Josephson array at offset charge 1/2 on the zigzag chain: moment bootstrap

On the infinite zigzag chain (short bonds join i to i + 1, and long bonds i to i + 2), each site has a phase θ and an integer charge n = −i∂/∂θ. A site has 2 short bonds and 2 long bonds. With ν = n − 1/2 and θ_ij = θ_i − θ_j,
H = ½ Σ ν_i² − 0.1 Σ_short cos θ_ij − 0.05 Σ_long cos θ_ij.
Bound the ground-state energy per site, e.

Bounds and proved ranges are rounded outwards (lower ends down, upper ends up). Gaps come from the rounded bounds.

A first lower bound is an uncertainty relation. Let C + iS = 0.1 Σ_short exp i(θ − θ_j) + 0.05 Σ_long exp i(θ − θ_j) around a site, so that C² + S² ≤ 0.09. For A = ν − i(0.8)S, A†A ≥ 0 reads ν² ≥ 0.8C − 0.64S². A site's energy is at least ½ν² − ½C ≥ 0.32C² − 0.1C − 0.0288, so e ≥ −0.037. Using instead ν² ≥ 1/4 and C ≤ 0.3 gives −0.025.

Trial states give the upper bounds 0.0816 from a mean-field product with ⟨n⟩ = 0.50 and |⟨exp iθ⟩| = 0.58; 0.0776 from a product of clusters of 4 sites; 0.0760, 0.0747, 0.0745 and 0.0744 from matrix-product states of bond dimension 2, 4, 8 and 12.

The bootstrap works with the moments of a large periodic lattice's ground state, which stays a ground state when averaged over the space group, complex conjugation, the global phase and (θ, ν) → (−θ, −ν). Let 1 be a neighbour of site 0 across a short bond and 2 be a neighbour across a long bond, with a prime for another such neighbour, and average over the choices. Products are Weyl-ordered. Then
e = ½⟨ν²⟩ − 0.1⟨cos(θ₀ − θ₁)⟩ − 0.05⟨cos(θ₀ − θ₂)⟩.
Minimizing this under constraints that the ground state obeys gives a lower bound. For any operators O, the matrix ⟨O†O′⟩ is positive (positivity), and ⟨[H, O]⟩ = 0 (stationarity). As no O can lower the energy, the matrix G(O, O′) = ½⟨O†[H, O′] + O′†[H, O]⟩ is positive too (stability). For example,
⟨[H, ν₀ exp i(θ₀ − θ₁)]⟩ = −0.05 − 0.05⟨cos(θ₁ − θ₁′)⟩ − 0.05⟨cos(θ₁ − θ₂)⟩ − ⟨ν₀ν₁ cos(θ₀ − θ₁)⟩ + ⟨ν₀² cos(θ₀ − θ₁)⟩ + 0.05⟨cos(2θ₀ − 2θ₁)⟩ + 0.05⟨cos(2θ₀ − θ₁ − θ₁′)⟩ + 0.05⟨cos(2θ₀ − θ₁ − θ₂)⟩ = 0
⟨[H, ν₀ exp i(θ₀ − θ₂)]⟩ = −0.025 − 0.1⟨cos(θ₁ − θ₂)⟩ − 0.025⟨cos(θ₂ − θ₂′)⟩ − ⟨ν₀ν₂ cos(θ₀ − θ₂)⟩ + ⟨ν₀² cos(θ₀ − θ₂)⟩ + 0.025⟨cos(2θ₀ − 2θ₂)⟩ + 0.1⟨cos(2θ₀ − θ₁ − θ₂)⟩ + 0.025⟨cos(2θ₀ − θ₂ − θ₂′)⟩ = 0
G(ν, ν) = 0.1⟨cos(θ₀ − θ₁)⟩ + 0.05⟨cos(θ₀ − θ₂)⟩
G(exp(iθ), exp(iθ)) = 1/2
G(ν exp(iθ), ν exp(iθ)) = 1/8 + (3/2)⟨ν²⟩ + 0.1⟨cos(θ₀ − θ₁)⟩ + 0.05⟨cos(θ₀ − θ₂)⟩
G(exp(iθ), ν exp(iθ)) = 1/4 + ⟨ν²⟩

The first rung is positivity for the operators 1, ν₀, and ν_j and exp ±iθ_0j for the 4 neighbours j of site 0. Later rungs add stationarity and stability, which grow with the moments in use, and these groups of operators (not counting any that the first rung has):
phases (29 operators): exp iθ within seven steps
far (42 operators): ν and exp iθ_ij on bonds with an end within two steps
two-step (20 operators): exp iθ_ik for two-step paths ijk that contain site 0
doubles (44 operators): exp 2iθ_ij on bonds at site 0, and exp ±i(θ_ji + θ_jk) for paths ijk that contain site 0
kicks (26 operators): exp iθ_i times 1, ν_i, ν_j or exp iθ_ij on the same bonds
currents (16 operators): ν_i exp ±iθ_ij there
integers: ⟨O†N(N − 1)O′⟩ is positive for phase factors O, as N = n₀ or n₀ + n_j is a whole number
Each dual certificate is checked in interval arithmetic. Its residual is controlled by a priori bounds from ⟨ν²⟩ ≤ 0.56, which holds because e is at most the energy of n = 0.

Each row keeps the earlier constraints. Where there was a choice, the first column shows the gap that each candidate would leave, and the best was taken. Gaps to 0.0744 are relative to the best trial state's gain over the state n = 0, which is 1/8 − 0.0744 = 0.0506.
gap if added | added | moments | largest matrix | e ≥ | gap | seconds (other candidates excluded)
– | first rung | 15 | 14 | −0.0212 | 189% | 0.02
phases 189%, far 185%, two-step 180%, doubles 170%, kicks 165%, currents 165%, integers 79%, stationarity 189%, stability 189% | integers | 89 | 14 | 0.0342 | 79% | 0.02
phases 79%, far 74%, two-step 72%, doubles 58%, kicks 29%, currents 31%, stationarity 79%, stability 79% | kicks | 107 | 26 | 0.0598 | 29% | 0.04
phases 21%, far 29%, two-step 29%, doubles 29%, currents 23%, stationarity 25%, stability 28% | phases | 179 | 50 | 0.0636 | 21% | 0.07
far 21%, two-step 21%, doubles 21%, currents 15%, stationarity 20%, stability 21% | currents | 183 | 50 | 0.0669 | 15% | 0.08
far 15%, two-step 14%, doubles 14%, stationarity 15%, stability 15% | two-step | 363 | 50 | 0.0672 | 14% | 0.1
far 14%, doubles 14%, stationarity 14%, stability 14% | doubles | 541 | 94 | 0.0675 | 14% | 0.4
far 13%, stationarity 13%, stability 13% | stationarity | 541 | 94 | 0.0677 | 13% | 0.3
far 13%, stability 13% | stability | 948 | 94 | 0.0679 | 13% | 2
– | far | 1246 | 130 | 0.0680 | 13% | 3
The last rung has 132 stationarity equations. Its gap is 161% without integers, 14% without currents, 14% without kicks and still 13% without any one of doubles, stationarity, phases, two-step, stability or far.

Some optimal moments of the first and last rungs follow. They are uncertified, and quantities at an optimum use their unrounded values. Extremizing a moment on the last rung, with the energy held below the best trial state's, proves a range for it. A dash marks a first-rung moment that isn't in e.
moment | first rung | last rung | proved range
⟨ν²⟩ | 0.041 | 0.261 | 0.254 to 0.281
⟨cos(θ₀ − θ₁)⟩ | 0.28 | 0.43 | 0.33 to 0.46
⟨cos(θ₀ − θ₂)⟩ | 0.27 | 0.39 | 0.25 to 0.45
⟨ν₀ν₁⟩ | – | −0.07 | −0.14 to 0.04
⟨cos(2θ₀ − 2θ₁)⟩ | – | 0.010 | −0.014 to 0.064
At the last optimum, G(exp(iθ), ν exp(iθ))² ≤ G(exp(iθ), exp(iθ)) G(ν exp(iθ), ν exp(iθ)) reads 0.511² ≤ 0.500 × 0.579. In all, 0.0680 ≤ e ≤ 0.0744.

With integers, kicks, phases, currents and two-step added, at other Josephson couplings:
factor | e ≥ | trial state's e | ⟨ν²⟩
1/4 | 0.1116 | 0.1137 | 0.2499 to 0.2583
1/2 | 0.0976 | 0.1015 | 0.249 to 0.271
2 | −0.003 | 0.011 | 0.25 to 0.38
4 | −0.168 | −0.143 | 0.27 to 0.55